Moment hierarchy for the transverse-field Ising ferromagnet on the hyperkagome lattice, h = 2.5

Spins 1/2 with Pauli matrices X, Y, Z sit on the infinite hyperkagome lattice (corner-sharing triangles in three dimensions). Its 3D cell has six sites (A1 to A6), and A4(0,1,0) is A4 shifted by (0,1,0) cells. Each cell's twelve bonds are equivalent, with J = −1: A1–A2, A1–A3, A1–A4, A1–A5, A2–A4(0,1,0), A2–A5, A2–A6(1,1,0), A3–A4, A3–A5(0,0,1), A3–A6, A4–A6(1,0,0), A5–A6(0,0,−1).
H = Σ J ZᵢZⱼ − h Σ Xᵢ counts each bond once, with h = 2.5. Bound the ground-state energy per site, e.

Bounds and proved ranges are rounded outwards (lower ends down, upper ends up). Gaps and percentages come from the printed numbers.

Let z be the mean of ⟨ZZ⟩ over the bonds and x that of ⟨X⟩ over the sites. Then e = −2z − 2.5 x. Squares give a first bound. Products are symmetrized, so that anticommuting strings cancel, and a string outside H is bounded by ±1.
Call A1 site 0 and A2, A3, A4, A5 sites 1 to 4, with T₁ = Z₀Z₁+Z₀Z₂+Z₀Z₃+Z₀Z₄ and T₂ = X₀. For V = −1.3 + 0.22 T₁ + T₂,
  0 ≤ V² = 1.69 − 0.572 T₁ − 2.6 T₂ + 0.0484 T₁² + 0.44 T₁T₂ + T₂².
On average T₁ = 4z, T₂ = x, T₁² ≤ 12 + 4z, T₁T₂ = 0 and T₂² = 1, so −2.0944 z − 2.6 x ≥ −3.2708.
Multiplying by 0.9549 gives e ≥ −3.12329 + R, with the remainder R = −0.00006 z − 0.01726 x (rounded away from zero). Since z ≤ 1 and x ≤ 1, R ≥ −0.01732. So e ≥ −3.1407.

Any state bounds e from above. These repeat a unit along the given cell vectors, perhaps with commuting or disjoint gates on top, so that interval arithmetic can evaluate them on the infinite lattice.
optimized unit | repeated by | e ≤
six unentangled spins | (1,0,0) (0,1,0) (0,0,1) | −2.7812
six spins with 12 commuting gates exp(−iθSᶻSᶻ), one a bond, in local axes | (1,0,0) (0,1,0) (0,0,1) | −2.8094
one 13-site and one 11-site cluster | (1,2,1) (1,0,1) (1,0,−1) | −2.8016
one 13-site and one 11-site cluster joined by four 4-site and one 3-site gate | (1,2,1) (1,0,1) (1,0,−1) | −2.8138

The matrix ⟨P†Q⟩ over any list of operators is positive semidefinite in every state. A ground state averaged over symmetries keeps its energy, so entries can be equated under translations and 24 point operations, and many vanish or coincide by spin symmetries and time reversal. Optimizing over the remaining entries, or moments, is a semidefinite program, whose dual certificate is verified in interval arithmetic. The list is centred on A1, with 1 included, and reach is the sum of an operator's sites' distances from the centre, in bonds. For example, with A1, A2, A3, A4 as sites 0 to 3, the matrix's real part includes
P \ Q | Z₀ | Z₁ | Z₂ | Z₃ | iY₀
Z₀ | 1 | z | z | z | x
Z₁ | z | 1 | ⟨Z₁Z₂⟩ | ⟨Z₁Z₃⟩ | 0
Z₂ | z | ⟨Z₁Z₂⟩ | 1 | z | 0
Z₃ | z | ⟨Z₁Z₃⟩ | z | 1 | 0
iY₀ | x | 0 | 0 | 0 | 1

rung | operators added (how many) | moments | e ≥ | relative gap to −2.8138 | uncertified z, x | seconds
1 | X, Y, Z to reach 1 (15); H's own bond strings to reach 1 (4) | 13 | −2.9436 | 4.6% | 0.57, 0.72 | <0.1
2 | X, Y, Z to reach 3 (87); H's own bond strings to reach 4 (18) | 169 | −2.8654 | 1.8% | 0.57, 0.69 | 0.1
3 | other Pauli strings on bonds to reach 2 (48) | 342 | −2.8366 | 0.81% | 0.54, 0.70 | 0.2
4 | products of spins two steps apart to reach 2 (108) | 769 | −2.8299 | 0.57% | 0.54, 0.70 | 0.6
5 | three-spin products to reach 2 (162) | 1261 | −2.8266 | 0.45% | 0.54, 0.70 | 2
6 | X, Y, Z to reach 4 (183); H's own bond strings to reach 6 (42); other Pauli strings on bonds to reach 4 (144); products of spins two steps apart to reach 3 (180); three-spin products to reach 3 (378) | 6642 | −2.8202 | 0.23% | 0.54, 0.70 | 83
Three-spin products live on connected triples.

Starting from rung 5's −2.8266, each group of operators is either dropped or extended by one shell, and the extensions' gains were used to choose rung 6:
operators | e ≥ if dropped | next reach (how many) | moments | e ≥ if extended
X, Y, Z | −2.8363 | 4 (183) | 2708 | −2.8224
H's own bond strings | −2.8266 | 5 (34) | 1554 | −2.8265
other Pauli strings on bonds | −2.8276 | 3 (112) | 1693 | −2.8252
products of spins two steps apart | −2.8285 | 3 (180) | 1941 | −2.8257
three-spin products | −2.8299 | 3 (378) | 2215 | −2.8242
Dropping X, Y, Z costs most, 0.0097 or 76% of that rung's gap. Of the extensions that were run, that of X, Y, Z gains most, 0.0042 or 33% of that rung's gap. Adding other Pauli strings on bonds gained 0.0288 at first, but only 0.001 of that is lost by dropping them now.

Rung 6 raises the −3.1407 worked out above to −2.8202, with a separate certificate that isn't printed. So −2.8202 ≤ e ≤ −2.8138, which is 0.0326 to 0.0390 below the unentangled state's −2.7812. Quantum Monte Carlo on 1296 sites at temperature 1/10 gives an uncertified −2.8155 ± 0.0005. Minimizing and maximizing a mean under rung 5 and e ≤ −2.8138 bounds it too.
symmetry-averaged mean | rung 6, uncertified | best trial state | proved range
z | 0.541 | 0.553 | 0.412 to 0.646
x | 0.695 | 0.683 | 0.609 to 0.796
ZZ on A1–A6 (2 steps) | 0.490 | not run | 0.323 to 0.621
ZZ on A1–A2(0,−1,0) (2 steps) | 0.490 | not run | 0.323 to 0.621
ZZ on A1–A2(0,0,1) (3 steps) | 0.480 | not run | 0.301 to 0.619
ZZ on A1–A2(−1,−1,0) (3 steps) | 0.480 | not run | 0.291 to 0.622
ZZ on A1–A1(1,0,0) (4 steps) | 0.479 | not run | not run

At other values of h, rung 5 and a state with commuting gates, its repeating unit and angles chosen afresh for each row, give these bounds, beside the rung's uncertified means:
h | e ≥ | e ≤ | relative gap | z | x | ZZ on A1–A6
1 | −2.1259 | −2.1256 | 0.014% | 0.94 | 0.25 | 0.94
1.5 | −2.2863 | −2.2846 | 0.074% | 0.85 | 0.39 | 0.85
2 | −2.5173 | −2.5110 | 0.25% | 0.72 | 0.54 | 0.70
3 | −3.2193 | −3.1897 | 0.93% | 0.32 | 0.86 | 0.21
3.5 | −3.6721 | −3.6565 | 0.43% | 0.20 | 0.93 | 0.08
4.5 | −4.6263 | −4.6205 | 0.13% | 0.14 | 0.97 | 0.03